Lehmann's bounds on three ¹Σ⁺ levels of Li₂H₂⁶⁺ (line with spacings R, 2R and R, R = 1.25 bohr)

Two electrons move in the continuum around fixed nuclei: Li(1), H(1), Li(2) and H(2) lie on a line in that order, with spacings R, 2R and R, where R = 1.25. In atomic units Ĥ = h₁ + h₂ + 1/r₁₂, with h = −∇²/2 − 3/r_Li(1) − 1/r_H(1) − 3/r_Li(2) − 1/r_H(2). Energies omit the nuclear repulsion, 2·3/1.25 + 3/2.5 + 1/3.75 + 9/3.75 + 3/5 ≈ 9.267. The point group is C∞v, of whose rotations about the z axis only multiples of 45° are used to sort the states. In the sector ¹Σ⁺ (totally symmetric), the levels are E₀ ≤ E₁ ≤ …, with each multiplet counted once. Enclose the lowest few together.

Energy bounds are rounded outwards (lower ones and ρ down, upper ones up), and certified gaps are rounded up. Heights above E₀ and their percentages come from the printed bounds.

The states of h below −1.36 are counted by the eigenvalues above 1 of its Birman–Schwinger kernel. Expanding that in 2024 Sturmians, with a bound on the rest, shows that eigenvalue number 30 is at most 0.982, so there are only 29: 11×σ + 6×π + 2×δ + φ. Gaussian orbitals |i⟩ approximate those, and 5×σ + 2×π more allow for correlation. Bounds on their residuals prove h ≥ Σ eᵢ|i⟩⟨i| − 1.36(1 − P), where P projects on all 38. These are the main ones used below, with their radius about the centre of charge, their mean inverse distance from each kind of centre (which shows where they sit) and their e:

orbital | √⟨r²⟩ | ⟨1/r_Li(1)⟩ | ⟨1/r_H(1)⟩ | ⟨1/r_Li(2)⟩ | ⟨1/r_H(2)⟩ | e
1σ | 1.68 | 0.27 | 0.40 | 3.00 | 0.82 | −6.506
2σ | 2.21 | 2.97 | 0.85 | 0.27 | 0.20 | −6.333
3σ | 1.44 | 0.79 | 1.35 | 0.47 | 0.31 | −3.723
4σ | 2.62 | 0.29 | 0.40 | 0.91 | 1.32 | −3.213

Without repulsion a configuration has its bare energy, the sum of its e. A state with an electron outside P is only known to lie above −6.506 − 1.36 = −7.866, a ceiling on every bound from these orbitals. Bazley's projection restores part of the repulsion: by Cauchy–Schwarz, 1/r₁₂ is at least the operator that is (Q r₁₂ Q)⁻¹ on a set Q of configurations and 0 elsewhere, so that replacement lowers every level.

Alone in Q, a configuration is lifted by 1/⟨r₁₂⟩, which is less than its true ⟨1/r₁₂⟩, while the others stay at their bare energies. The lowest few are:

sector | configuration | bare | ⟨r₁₂⟩ | bare + 1/⟨r₁₂⟩ | ⟨1/r₁₂⟩
¹Σ⁺ | (1σ)² | −6.506 − 6.506 = −13.012 | 0.7303 | −11.64 | 1.87
¹Σ⁺ | 1σ 2σ | −6.506 − 6.333 = −12.839 | 3.765 | −12.57 | 0.271
¹Σ⁺ | (2σ)² | −6.333 − 6.333 = −12.666 | 0.7395 | −11.31 | 1.85
¹Σ⁺ | 1σ 3σ | −6.506 − 3.723 = −10.229 | 2.523 | −9.83 | 0.470
¹Σ⁺ | 2σ 3σ | −6.333 − 3.723 = −10.056 | 1.756 | −9.49 | 0.801
¹Σ⁺ | 1σ 4σ | −6.506 − 3.213 = −9.719 | 1.483 | −9.04 | 0.931
¹Σ⁺ | 2σ 4σ | −6.333 − 3.213 = −9.546 | 4.391 | −9.32 | 0.291

That projection supplies a ρ ≤ Eₙ. Take the lowest n Ritz functions ψ of K correlated Gaussians, with upper bounds λ and residuals r = (Ĥ − λ)ψ. If their matrix of (Ĥ − x)(Ĥ − ρ) has k negative eigenvalues, then at least k levels lie between x and ρ, so Eₙ₋ₖ > x. That is Lehmann's bound. Even with half its kinetic energy, h is certified to stay above −14. So with T the electrons' kinetic energy and any s > 0, Ĥ + c ≥ (T + s)/2 for c = 28 + s/2. Dividing the product by Ĥ + c gives a weighted bound, in which (ρ + c)μ takes the place of ‖r‖² when x is near λ, for a certified μ ≥ 2⟨r|(T + s)⁻¹|r⟩. For comparison, "one by one" estimates the gap from applying that to single functions from the top down, each taking as its ρ the better of the result for the level above and Bazley's bound on it.

¹Σ⁺ has 16·17/2 (σ⊗σ) + 8·9/2 (π⊗π) + 2·3/2 (δ⊗δ) + 1·2/2 (φ⊗φ) = 176 configurations. With Q made from the lowest orbitals:

orbitals | size of Q | E₀ ≥ | E₁ ≥ | E₂ ≥ | E₃ ≥
1 | 1 | −12.839 | −12.666 | −11.643 | −10.229
2 | 3 | −12.574 | −11.642 | −11.313 | −10.229
3 | 6 | −12.572 | −11.640 | −11.294 | −9.828
4 | 10 | −12.572 | −11.625 | −11.291 | −9.825
7 | 16 | −12.571 | −11.586 | −11.286 | −9.814
12 | 27 | −12.571 | −11.580 | −11.254 | −9.813
18 | 47 | −12.571 | −11.578 | −11.245 | −9.807
29 | 91 | −12.570 | −11.561 | −11.238 | −9.807
33 | 123 | −12.570 | −11.544 | −11.202 | −9.805
38 | 176 | −12.570 | −11.451 | −11.115 | −9.802

Take n = 3, ρ = −9.802, s = 10 and c = 33. In brackets is each Ritz value's gap to its weighted lower bound, with both rounded outwards:

K | λ₀ | λ₁ | λ₂ | seconds
12 | −12.489 (1.350) | −11.198 (2.400) | −10.859 (2.533) | 0.6
24 | −12.531 (0.424) | −11.268 (0.656) | −10.946 (0.612) | 1.1
48 | −12.555 (0.078) | −11.285 (0.138) | −10.959 (0.157) | 2.8
96 | −12.559 (0.011) | −11.288 (0.016) | −10.962 (0.018) | 7.6
192 | −12.55979 (0.00088) | −11.2891 (0.0016) | −10.9631 (0.0018) | 27
384 | −12.559831 (0.000086) | −11.28919 (0.00021) | −10.96322 (0.00025) | 120

At K = 384, the certified gaps compare with the estimates from the matrix's diagonal alone:

level | ‖r‖²/(ρ − λ) | unweighted gap | μ(ρ + c)/(ρ − λ) | weighted gap | one by one
E₀ | 0.576/2.757831 ≈ 0.21 | 0.21 | 1.01×10⁻⁵·23.198/2.757831 ≈ 8.5×10⁻⁵ | 0.000086 | 0.00017
E₁ | 0.435/1.48719 ≈ 0.29 | 0.30 | 1.30×10⁻⁵·23.198/1.48719 ≈ 0.00020 | 0.00021 | 0.00088
E₂ | 0.513/1.16122 ≈ 0.44 | 0.45 | 1.24×10⁻⁵·23.198/1.16122 ≈ 0.00025 | 0.00025 | 0.00025

level | leading configurations (uncertified) | best enclosure | height above E₀
E₀ | 1σ 2σ over 99% | [−12.559917, −12.559831] | —
E₁ | (1σ)² 96% | [−11.28940, −11.28919] | [1.270431, 1.270727] (±0.012%)
E₂ | (2σ)² 96% | [−10.96347, −10.96322] | [1.596361, 1.596697] (±0.011%)